The π–π dispersion coefficient between 1,3,4-thiadiazole and 3,4-dimethylenethiophene

1,3,4-Thiadiazole, C₂H₂N₂S, is the planar ring S–CH–N–N–CH, numbered 1 to 5 in that order. The ring atoms lie on a circle in the yz plane, with z pointing from its centre to S1 and numbers increasing from +z towards +y, and outside bonds are radial. Its bonds, and their symmetric copies, are S1–C2 = 1.73, C2–N3 = 1.31, N3–N4 = 1.34 and C–H = 1.09 Å. It is described by 6 π electrons (38 more are frozen) in 5 orbitals: π₁² π₂² π₃² of Hartree–Fock (RHF) in cc-pVDZ, and the 2 virtual π combinations closest to the STO-3G space.

3,4-Dimethylenethiophene, C₆H₆S, is the planar ring S–CH–C(CH₂)–C(CH₂)–CH, numbered 1 to 5 in that order, with C6 on C3 and C7 on C4. The ring atoms lie on a circle in the yz plane, with z pointing from its centre to S1 and numbers increasing from +z towards +y, and outside bonds are radial (120° angles within substituents). Its bonds, and their symmetric copies, are S1–C2 = 1.67, C2–C3 = 1.45, C3–C4 = 1.51, C3–C6 = 1.36 and C–H = 1.09 Å. It is described by 8 π electrons (50 more are frozen) in 7 orbitals: π₁² π₂² π₃² π₄² of Hartree–Fock (RHF) in cc-pVDZ, and the 3 virtual π combinations closest to the STO-3G space.

Each is in the lowest totally symmetric singlet state of its Coulomb Hamiltonian, whose rounded integrals define a finite-basis problem. Let s and ω be the squared transition dipoles along an axis i and the excitation energies of 1,3,4-thiadiazole, s′ and ω′ those of 3,4-dimethylenethiophene along j, and X_ij = Σss′/(ω + ω′). Bound the dispersion energy −C₆/R⁶ in atomic units from moments of the two spectra. Bounds are rounded outwards. Widths are taken from the printed bounds; other table entries, intermediate steps and diagnostics use unrounded values.

As exceptions, the intervals for C₆, the geometric mean and Tang's rule come from other printed intervals. So does any percentage after “at least”, which is rounded down.

In each energy, 1/(ω + ω′) has derivatives of alternating sign. So Gauss's rule from k Lanczos steps (a₁ is the mean ω, b₁ its spread) bounds X from below, and Radau's, with one more line at the gap Δ, from above. The ground states and gaps come from untimed diagonalizations, and are then verified. Each row gives a spectrum's main excitation, its moments, and both rules as strengths at energies (π orbitals give no dipole along x):
spectrum | largest part | Δ | Σs | a₁ | b₁ | Radau, k = 1 | a₂ | Gauss, k = 2
1,3,4-thiadiazole, z | 56% π₂ → π₄ | 0.306 | 3.637 | 0.4468 | 0.112 | 1.405 at 0.3060, 2.232 at 0.5353 | 0.5949 | 2.823 at 0.3868, 0.813 at 0.6548
1,3,4-thiadiazole, y | 67% π₃ → π₄ | 0.376 | 2.804 | 0.4416 | 0.0751 | 1.591 at 0.3760, 1.213 at 0.5275 | 0.8612 | 2.722 at 0.4285, 0.082 at 0.8742
3,4-dimethylenethiophene, y | 56% π₄ → π₅ | 0.215 | 6.056 | 0.3190 | 0.128 | 3.647 at 0.2150, 2.408 at 0.4765 | 0.4470 | 4.382 at 0.2399, 1.674 at 0.5261
3,4-dimethylenethiophene, z | 55% π₂ → π₅ | 0.211 | 6.159 | 0.3967 | 0.0948 | 1.273 at 0.2110, 4.887 at 0.4451 | 0.5343 | 4.889 at 0.3484, 1.271 at 0.5827

The gaps alone give X_zy ≤ 3.637×6.056/(0.306 + 0.215) ≈ 42.3, and the means give X_zy ≥ 3.637×6.056/(0.4468 + 0.3190) ≈ 28.7. The two-line Radau spectra give X_zy ≤ 1.405×3.647/0.5210 + 1.405×2.408/0.7825 + 2.232×3.647/0.7503 + 2.232×2.408/1.0118 ≈ 30.4, and the Gauss ones X_zy ≥ 2.823×4.382/0.6267 + 2.823×1.674/0.9129 + 0.813×4.382/0.8947 + 0.813×1.674/1.1809 ≈ 30.0. Averaged over orientations, C₆ = ⅔(X_zy + X_zz + X_yy + X_yz).
k | Lanczos ms | X_zy | X_zz | X_yy | X_yz | C₆ | width/middle
1 | 0.5 | [28.7, 30.4] | [26.55, 27.53] | [22.32, 23.19] | [20.60, 21.11] | [65.4, 68.2] | 4.2%
2 | 0.8 | [30.051, 30.136] | [27.271, 27.335] | [23.038, 23.081] | [20.948, 20.985] | [67.53, 67.70] | 0.25%
3 | 1 | [30.1152, 30.1223] | [27.3162, 27.3219] | [23.0732, 23.0766] | [20.9751, 20.9783] | [67.653, 67.667] | 0.021%

From k = 2, taking only 1,3,4-thiadiazole to k = 3 closes 41% of the unrounded width, and taking only 3,4-dimethylenethiophene there closes 50%.

At a fixed orientation, the pair of axes along the separation (listed first) counts four times and each transverse pair once. For example:
axes of 1,3,4-thiadiazole | parallel axes of 3,4-dimethylenethiophene | C₆ | k = 3
x, y, z | x, y, z | X_yy + X_zz | [50.3894, 50.3985]
x, y, z | x, z, y | X_yz + X_zy | [51.090, 51.101]
x, y, z | z, x, y | X_zy | [30.1152, 30.1223]
x, y, z | y, x, z | X_zz | [27.3162, 27.3219]
z, x, y | x, y, z | X_yz | [20.9751, 20.9783]
z, x, y | x, z, y | X_yy | [23.0732, 23.0766]
z, x, y | z, x, y | X_yy + 4X_zz | [132.338, 132.365]

With up to 14 steps, the like pairs' coefficients are C in [31.767, 31.768] (1,3,4-thiadiazole) and C′ in [147.04, 147.05] (3,4-dimethylenethiophene). Their geometric mean, [68.344, 68.349], is an upper bound by Cauchy–Schwarz, and is at least 1.0% too high. With the mean polarizabilities α in [10.038, 10.039] and α′ in [25.504, 25.505], Tang's rule 2CC′/(Cα′/α + C′α/α′) gives [67.409, 67.416], at least 0.35% too low.